Lattice gas on the body-centred tetragonal lattice, with a hard core, V₂, V₃ and V₄

The infinite body-centred tetragonal lattice consists of the integer points (x, y, z) with all three coordinates even or all odd, with metric R² = x² + y² + 3z². Each site has an occupation n = 0 or 1, and H = Σ V nᵢnⱼ, counting each pair once, with couplings labelled by symmetry class. No two particles may form a pair of class 1.

class | R² | example | pairs per site
1 | 4 | (0,0,0) to (2,0,0) | 2
2 | 5 | (0,0,0) to (1,1,1) | 4
3 | 8 | (0,0,0) to (2,2,0) | 2
4 | 12 | (0,0,0) to (0,0,2) | 1

Bound the least energy per site E₀ at each density θ from 0 to close packing, for (V₂, V₃, V₄) = (20, 17, −14), (12, 4, 3), (2, 2, 1), (3, 2, 1), (8, 3, 4) and (4, 1, 1).

With spatial averages θ = ⟨n⟩ and P = ⟨nᵢnⱼ⟩, the energy per site is E = 4V₂P₂ + 2V₃P₃ + V₄P₄. An inequality that holds in every state of a small cluster can be averaged over all the cluster's symmetry images. That makes it a linear constraint on these moments in any configuration, periodic or not. Below, a, b, c, … are the values on a cluster's sites, in order, and brackets give the classes of their pairs. Coexisting domains of two structures attain the chord between their points (θ, E). Kanamori's method proves a chord to be E₀ by writing E minus the chord as a sum of nonnegative terms.

For (20, 17, −14), E = 80P₂ + 34P₃ − 14P₄. A search of periodic cells suggests these structures, with moments (θ, P₂, P₃, P₄):
I: the empty lattice; (0, 0, 0, 0); E = 0
II: particles only where 2x + y ≡ 0 mod 5 (5-site cell, space group I4/m); (1/5, 0, 0, 1/5); E = −14/5
III: particles only where 3x − y ≡ 0 mod 8 (4-site cell, space group Immm); (1/4, 0, 1/8, 1/4); E = 3/4
IV: particles only where 2x + y ≡ 0, 1 mod 6 (6-site cell, space group Cmcm); (1/3, 1/12, 1/6, 1/3); E = 23/3
V: particles only where x − y ≡ 0 mod 4 (2-site cell, space group Cmmm); (1/2, 1/4, 1/2, 1/2); E = 30

On the pair a (0,0,0), b (0,0,2) [in class 4], L₁ = ⟨b(1−a)⟩ = θ − P₄ ≥ 0.
Chord I–II is exact, as E + 14θ = 14L₁ + 80P₂ + 34P₃ ≥ 0.
On the 5-site cluster a (0,0,0), b (2,0,0), c (0,2,0), d (2,2,0), e (1,1,1) [ab, ac, bd, cd excluded; ae, be, ce, de in class 2; ad, bc in 3], the integer N = a+b+c+d+e has ⟨N⟩ = 5θ and ⟨N²⟩ = 5θ + 8P₂ + 4P₃, so (N−1)(N−2) ≥ 0 gives L₂ = 1 − 5θ + 4P₂ + 2P₃ ≥ 0.
Chord II–III is exact, as E − (71θ − 17) = 14L₁ + 17L₂ + 12P₂ ≥ 0.
On the tetrahedron a (0,0,0), b (2,0,0), c (1,−1,1), d (1,1,1) [ab, cd excluded; ac, ad, bc, bd in 2], N = a+b+c+d has ⟨N⟩ = 4θ and ⟨N²⟩ = 4θ + 8P₂, so (N−1)(N−2) ≥ 0 gives L₃ = 1 − 4θ + 4P₂ ≥ 0.
Chord III–IV is exact, as E − (83θ − 20) = 14L₁ + 17L₂ + 3L₃ ≥ 0.
On the square a (0,0,0), b (2,0,0), c (0,2,0), d (2,2,0) [ab, ac, bd, cd excluded; ad, bc in 3], N = a+b+c+d has ⟨N⟩ = 4θ and ⟨N²⟩ = 4θ + 4P₃, so (N−1)(N−2) ≥ 0 gives L₄ = 1 − 4θ + 2P₃ ≥ 0.
Chord IV–V is exact, as E − (134θ − 37) = 14L₁ + 20L₃ + 17L₄ ≥ 0.
On (0,0,0), (2,2,0) [in class 3], L₅ = ⟨a(1−b)⟩ = θ − P₃ ≥ 0.
Also 1/2 − θ = (1/2)L₄ + L₅, so V is close-packed.

So at chemical potential μ the ground state has θ = 1/5 for −14 < μ < 71, θ = 1/4 for 71 < μ < 83 and θ = 1/3 for 83 < μ < 134. A linear program at fixed θ also bounds E₀, starting from the range that the one-site moment leaves each term alone (Fréchet's inequalities). The table gives its bound at the θ of II, III, IV and V as larger clusters are admitted, and the worst gap there, relative to |E| = 30 of V.

θ | 1/5 | 1/4 | 1/3 | 1/2 | gap
each term alone (Fréchet) | −14/5 | −7/2 | −14/3 | −7 | 123%
plus L on ≤ 4 sites | −14/5 | −7/2 | 23/3 | 30 | 14%
plus L on ≤ 5 sites | −14/5 | 3/4 | 23/3 | 30 | 0

For (12, 4, 3), E = 48P₂ + 8P₃ + 3P₄. The candidates are:
I: θ = 0, E = 0
VI: particles only where 3x + 2y + 3z ≡ 0 mod 12 (6-site cell, space group C2/m); (1/6, 0, 0, 0); E = 0
II: θ = 1/5, E = 3/5
III: θ = 1/4, E = 7/4
VII: particles only where x + y + z ≡ 0 mod 3 (3-site cell, space group C2/m); (1/3, 1/12, 1/6, 0); E = 16/3
VIII: particles only where x + y + z ≡ 0, 1 mod 4 (4-site cell, space group I4₁/amd); (1/2, 1/4, 1/2, 0); E = 16

Chord I–VI is exact, as E = 48P₂ + 8P₃ + 3P₄ ≥ 0.
On the octahedron a (1,1,−1), b (0,0,0), c (2,0,0), d (0,2,0), e (2,2,0), f (1,1,1) [bc, bd, ce, de excluded; ab, ac, ad, ae, bf, cf, df, ef in 2; be, cd in 3; af in 4], N = a+b+c+d+e+f has ⟨N⟩ = 6θ and ⟨N²⟩ = 6θ + 16P₂ + 4P₃ + 2P₄, so (N−1)(N−2) ≥ 0 gives L₆ = 1 − 6θ + 8P₂ + 2P₃ + P₄ ≥ 0.
Chord VI–II is exact, as E − (18θ − 3) = 3L₆ + 24P₂ + 2P₃ ≥ 0.
Chord II–III is exact, as E − (23θ − 4) = L₁ + 4L₆ + 16P₂ ≥ 0.
Chord III–VII is exact, as E − (43θ − 9) = L₂ + 5L₃ + 3L₆ ≥ 0.
Chord VII–VIII is exact, as E − (64θ − 16) = 12L₃ + 4L₄ + 3P₄ ≥ 0.
So θ = 1/6 for 0 < μ < 18, θ = 1/5 for 18 < μ < 23, θ = 1/4 for 23 < μ < 43 and θ = 1/3 for 43 < μ < 64. At θ = 1/2 the linear program's bound, with Fréchet's inequalities always kept, drops from 16 to 10 without L₃ and 14 without L₄. No other single L matters there.

For (2, 2, 1), E = 8P₂ + 4P₃ + P₄. The candidates are:
I: θ = 0, E = 0
VI: θ = 1/6, E = 0
IX: particles only at (0,0,0), with periods (1,1,1), (3,−1,−1), (−1,3,−1) (4-site cell, space group C2/m); (1/4, 1/16, 0, 0); E = 1/2
VII: θ = 1/3, E = 4/3
VIII: θ = 1/2, E = 4

Chord I–VI is exact, as E = 8P₂ + 4P₃ + P₄ ≥ 0.
Chord VI–IX is exact, as E − (6θ − 1) = L₆ + 2P₃ ≥ 0.
Chord IX–VII is exact, as E − (10θ − 2) = L₄ + L₆ ≥ 0.
Chord VII–VIII is exact, as E − (16θ − 4) = 2L₃ + 2L₄ + P₄ ≥ 0.
So θ = 1/6 for 0 < μ < 6, θ = 1/4 for 6 < μ < 10 and θ = 1/3 for 10 < μ < 16. At θ = 1/2 the linear program's bound drops from 4 to 3 without L₃ and 3 without L₄. No other single L matters there.

For (3, 2, 1), E = 12P₂ + 4P₃ + P₄. The candidates are:
I: θ = 0, E = 0
VI: θ = 1/6, E = 0
II: θ = 1/5, E = 1/5
VII: θ = 1/3, E = 5/3
VIII: θ = 1/2, E = 5

Chord I–VI is exact, as E = 12P₂ + 4P₃ + P₄ ≥ 0.
Chord VI–II is exact, as E − (6θ − 1) = L₆ + 4P₂ + 2P₃ ≥ 0.
Chord II–VII is exact, as E − (11θ − 2) = L₂ + L₆ ≥ 0.
Chord VII–VIII is exact, as E − (20θ − 5) = 3L₃ + 2L₄ + P₄ ≥ 0.
So θ = 1/6 for 0 < μ < 6, θ = 1/5 for 6 < μ < 11 and θ = 1/3 for 11 < μ < 20. At θ = 1/2 the linear program's bound drops from 5 to 7/2 without L₃ and 4 without L₄. No other single L matters there.

For (8, 3, 4), E = 32P₂ + 6P₃ + 4P₄. The candidates are:
I: θ = 0, E = 0
VI: θ = 1/6, E = 0
X: particles only where x + y + z ≡ 0 mod 4 (4-site cell, space group I4/mmm); (1/4, 0, 1/4, 0); E = 3/2
VII: θ = 1/3, E = 11/3
VIII: θ = 1/2, E = 11

Chord I–VI is exact, as E = 32P₂ + 6P₃ + 4P₄ ≥ 0.
Chord VI–X is exact, as E − (18θ − 3) = 3L₆ + 8P₂ + P₄ ≥ 0.
Chord X–VII is exact, as E − (26θ − 5) = 2L₃ + 3L₆ + P₄ ≥ 0.
Chord VII–VIII is exact, as E − (44θ − 11) = 8L₃ + 3L₄ + 4P₄ ≥ 0.
So θ = 1/6 for 0 < μ < 18, θ = 1/4 for 18 < μ < 26 and θ = 1/3 for 26 < μ < 44. At θ = 1/2 the linear program's bound drops from 11 to 7 without L₃ and 19/2 without L₄. No other single L matters there.

For (4, 1, 1), E = 16P₂ + 2P₃ + P₄. The candidates are:
I: θ = 0, E = 0
VI: θ = 1/6, E = 0
III: θ = 1/4, E = 1/2
VII: θ = 1/3, E = 5/3
VIII: θ = 1/2, E = 5

Chord I–VI is exact, as E = 16P₂ + 2P₃ + P₄ ≥ 0.
Chord VI–III is exact, as E − (6θ − 1) = L₆ + 8P₂ ≥ 0.
Chord III–VII is exact, as E − (14θ − 3) = 2L₃ + L₆ ≥ 0.
Chord VII–VIII is exact, as E − (20θ − 5) = 4L₃ + L₄ + P₄ ≥ 0.
So θ = 1/6 for 0 < μ < 6, θ = 1/4 for 6 < μ < 14 and θ = 1/3 for 14 < μ < 20. At θ = 1/2 the linear program's bound drops from 5 to 3 without L₃ and 9/2 without L₄. No other single L matters there.

The searches whose results were kept took 0.04 s, with candidate clusters and inequalities already listed.